Bottom of the lowest band, from local energies, in a one-dimensional lattice with a centre of inversion

A particle in the infinite continuum has H = −∇² + V, where

V = 5 C₁ + 2.5 C₂
C₁ = cos 4x
C₂ = cos 5x

Here x is the position times the lattice's wave number b, and energies are in units of ħ²b²/2m. Bound the least energy E₀, which is measured from V's mean.

Bounds are rounded outwards (lower ones down, upper ones up). Percentages come from the printed numbers.

Term by term V ≥ −(5×1 + 2.5×1) = −7.5, and subdividing the cell proves V ≥ v = −7.08. To improve on E₀ ≥ −7.08, write H = (∇ + ∇S)†·(∇ + ∇S) + ε, with S real and periodic. Here ε = V + ∇²S − |∇S|² is the local energy of exp(−S). The first term is nonnegative and annihilates exp(−S), so min ε ≤ E₀ ≤ max ε (Barta).

Build S from C₁ and C₂. Each symmetrized wave C below has −∇²C = tC, so its coefficient in ∇Cᵢ·∇Cⱼ is that in CᵢCⱼ times (tᵢ + tⱼ − t)/2.

wave | t | size at most
C₁ | 16 | 1
C₂ | 25 | 1
C₃ = cos x | 1 | 1
C₄ = cos 8x | 64 | 1
C₅ = cos 9x | 81 | 1
C₆ = cos 10x | 100 | 1

C₁² = 1/2 + (1/2) C₄, so |∇C₁|² = 8 − 8 C₄
C₁C₂ = (1/2) C₃ + (1/2) C₅, so ∇C₁·∇C₂ = 10 C₃ − 10 C₅
C₂² = 1/2 + (1/2) C₆, so |∇C₂|² = 25/2 − (25/2) C₆

For S = s₁C₁ + s₂C₂, ε has mean −8 s₁² − 12.5 s₂², and its terms include C₁ times 5 − 16 s₁ and C₂ times 2.5 − 25 s₂.

The coefficients 0.3125 and 0.1 would make ∇²S cancel V. Tuned for a term-by-term estimate, S = 0.31 C₁ + 0.1 C₂ gives
ε = −0.8938 + 0.04 C₁ − 0.62 C₃ + 0.7688 C₄ + 0.62 C₅ + 0.125 C₆.
The waves add up to at most 2.174 in size, so E₀ ≥ −3.07.

Tuned for the true minimum, S = 0.23 C₁ + 0.087 C₂ gives
ε = −0.5178125 + 1.32 C₁ + 0.325 C₂ − 0.4002 C₃ + 0.4232 C₄ + 0.4002 C₅ + 0.0946125 C₆.
Subdivision proves −2.04 ≤ ε ≤ 1.7 everywhere.

Since min ε is concave in S, it can be maximized numerically, and then proved by subdivision. The listed waves join S in order of their terms' sizes in the last ε above. The shortfall is measured from the upper end of −1.0461 ≤ E₀ ≤ −1.0460, which Ritz's method and a Schur complement give in 55 fully symmetric functions (the ground state is positive, so it has that symmetry).

waves in S | rounded coefficients of C₁, C₂ | E₀ ≥ | relative shortfall | time
C₁ and C₂ | 0.23, 0.087 | −2.037 | 95% | 16 ms
+ C₃, C₄ | 0.30, 0.067 | −1.525 | 46% | 13 ms
+ C₅, C₆ | 0.32, 0.069 | −1.301 | 24% | 10 ms
+ 6 more from the previous row's ε | 0.31, 0.067 | −1.087 | 3.9% | 47 ms

Add one wave to C₁ and C₂ and optimize again. C₃ with a rounded coefficient of −0.44 gives E₀ ≥ −1.804 (removing 24% of the shortfall), C₄ with 0.013 gives −1.690 (35%), C₅ with 0.0096 gives −1.548 (49%) and C₆ with 0.0031 gives −1.954 (8.4%).

Second-order perturbation theory gives −5²×(1/2)/16 − 2.5²×(1/2)/25 ≈ −0.9063, which is provably too high, by about 13% of |E₀|.